The magnetization curve of the spin-(½, 1, ½) XXZ trimerized chain with single-ion anisotropy

Each cell n ∈ ℤ has spins aₙ, bₙ and cₙ of lengths ½, 1 and ½ (ħ = 1), and

H = H₀ − h Sᶻ_total, with H₀ = Σₙ [aˣₙbˣₙ + aʸₙbʸₙ + bˣₙcˣₙ + bʸₙcʸₙ + 1.5 (aᶻₙbᶻₙ + bᶻₙcᶻₙ) + 0.25 (cˣₙaˣₙ₊₁ + cʸₙaʸₙ₊₁) + 0.375 cᶻₙaᶻₙ₊₁ + (bᶻₙ)²].

Bound M, the ground state's Sᶻ per cell, for h ≥ 0.

Bounds on energies, M and h are rounded outwards (lower ones down, upper ones up). Widths come from the printed bounds.

Let e(h) be the ground-state energy per cell. At h = 3, the translates of

K = aˣ₂bˣ₂ + aʸ₂bʸ₂ + bˣ₂cˣ₂ + bʸ₂cʸ₂ + 1.5 aᶻ₂bᶻ₂ + 1.5 bᶻ₂cᶻ₂ + 0.125 (cˣ₁aˣ₂ + cʸ₁aʸ₂) + 0.125 (cˣ₂aˣ₃ + cʸ₂aʸ₃) + 0.1875 cᶻ₁aᶻ₂ + 0.1875 cᶻ₂aᶻ₃ + (bᶻ₂)² − 2.9 aᶻ₂ − 0.1 aᶻ₃ − 3 bᶻ₂ − 0.1 cᶻ₁ − 2.9 cᶻ₂

add up to H. The lowest sectors of K begin at −3.516 for total Sᶻ = 0 (14 states), −3.558 for 1 (11), −3.588 for 2 (5) and −3.40625 for 3 (1). So e(3) ≥ −3.588.

Below, L ≤ e comes in the same way from clusters of up to eight spins, with the best added operator that cancels between translates. These are separate certificates, which are not printed, and L(3) = −3.57277 improves on the bound from K. A matrix-product state with ⟨H₀⟩ ≤ ε and magnetization m (both rounded safely) gives e ≤ U = ε − hm, rounded up. Reversing all spins shows that M ≥ 0 for h > 0. A ground state at h is a trial state at h′, so (h′ − h)M ≤ U(h) − L(h′), and the best h′ on each side gives the last column. A cluster certificate proves M = 2 for h > 3.214.

h | ε | m | U | L | proved M
0 | −1.69239 | 0 | −1.69239 | −1.69244 | within ±0.00008
0.25 | −1.69239 | 0 | −1.69239 | −1.69244 | 0 to 0.00012
0.5 | −1.69239 | 0 | −1.69239 | −1.69244 | 0 to 0.00024
0.75 | −1.69239 | 0 | −1.69239 | −1.69245 | 0 to 0.041
1 | −1.4619 | 0.2352 | −1.6971 | −1.7025 | 0.01 to 0.54
1.25 | −0.8313 | 0.7958 | −1.826 | −1.8308 | 0.49 to 0.99
1.5 | −0.57274 | 1 | −2.07274 | −2.07277 | 0.967 to 1.001
1.75 | −0.57274 | 1 | −2.32274 | −2.32277 | 0.99988 to 1.00003
2 | −0.57274 | 1 | −2.57274 | −2.57277 | 0.99994 to 1.00003
2.25 | −0.57274 | 1 | −2.82274 | −2.82277 | 0.99996 to 1.00004
2.5 | −0.57274 | 1 | −3.07274 | −3.07277 | 0.99997 to 1.00006
2.75 | −0.57274 | 1 | −3.32274 | −3.32277 | 0.99997 to 1.00012
3 | −0.57274 | 1 | −3.57274 | −3.57277 | 0.99 to 1.34
3.25 | 2.59375 | 2 | −3.90625 | −3.90625 | 2

The trial energy −1.69239 exceeds L(0.75) by at most 0.00006, so M ≤ 0.00006/(0.75 − h) below 0.75. For 0 < h ≤ 0.5625, this keeps M within 0 to 0.00032. The trial state at h = 0 has, averaged over n, ⟨aˣₙbˣₙ + aʸₙbʸₙ⟩ = −0.694, ⟨bˣₙcˣₙ + bʸₙcʸₙ⟩ = −0.694, ⟨aᶻₙbᶻₙ⟩ = −0.293, ⟨bᶻₙcᶻₙ⟩ = −0.293, ⟨cˣₙaˣₙ₊₁ + cʸₙaʸₙ₊₁⟩ = −0.024, ⟨cᶻₙaᶻₙ₊₁⟩ = −0.018 and ⟨(bᶻₙ)²⟩ = 0.587.

The trial energy −0.57274 − h exceeds L(1.5) by at most 0.00003 and L(3) by at most 0.00003, so 1 − 0.00003/(h − 1.5) ≤ M ≤ 1 + 0.00003/(3 − h) in between. For 1.875 ≤ h ≤ 2.625, this keeps M within 0.99992 to 1.00008, where 1 is 1/2 of saturation. The trial state at h = 1.5 has, averaged over n, ⟨aᶻₙ⟩ = 0.348, ⟨bᶻₙ⟩ = 0.303, ⟨cᶻₙ⟩ = 0.348, ⟨aˣₙbˣₙ + aʸₙbʸₙ⟩ = −0.459, ⟨bˣₙcˣₙ + bʸₙcʸₙ⟩ = −0.459, ⟨aᶻₙbᶻₙ⟩ = 0.0002, ⟨bᶻₙcᶻₙ⟩ = 0.0002, ⟨cˣₙaˣₙ₊₁ + cʸₙaʸₙ₊₁⟩ = −0.012, ⟨cᶻₙaᶻₙ₊₁⟩ = 0.118 and ⟨(bᶻₙ)²⟩ = 0.303.

At h = 2.25, the rows 1.5 and 3 give (−2.07277 + 2.82274)/0.75 ≤ M ≤ (−2.82274 + 3.57277)/0.75. That interval depends on the cluster (a run of sites in the order a₁, b₁, c₁, a₂, …) as follows.

best of up to three clusters of each length, by the sum of both L | L(1.5) | L(3) | M(2.25) | width, as a part of saturation | time
a₁…a₂ | −2.077 | −3.592 | 0.994 to 1.026 | 1.6% | 0.09 s
a₁…b₂ | −2.0766 | −3.57362 | 0.9948 to 1.0012 | 0.32% | 0.2 s
b₁…a₃ | −2.07346 | −3.57348 | 0.9990 to 1.0010 | 0.10% | 0.3 s
a₁…a₃ | −2.07294 | −3.5728 | 0.99973 to 1.00008 | 0.018% | 0.6 s
first table (up to 8 spins) | −2.07277 | −3.57277 | 0.99996 to 1.00004 | 0.0040% | 4 s

The rounded table can't prove an exactly flat plateau, but it limits how wide one can be. A state of magnetization M has ⟨H₀⟩ ≥ L + hM for every row of the first table. To be a ground state it must lie at or below every trial energy, which is possible only between the fields listed here for chosen values of M.

M | ⟨H₀⟩ ≥ | lowest h | highest h
0 | −1.69244 | 0 | (−1.4619 + 1.69244)/0.2352 ≤ 0.99
1 | −0.57277 | (−0.57277 + 0.8313)/(1 − 0.7958) ≥ 1.26 | (2.59375 + 0.57277)/(2 − 1) ≤ 3.17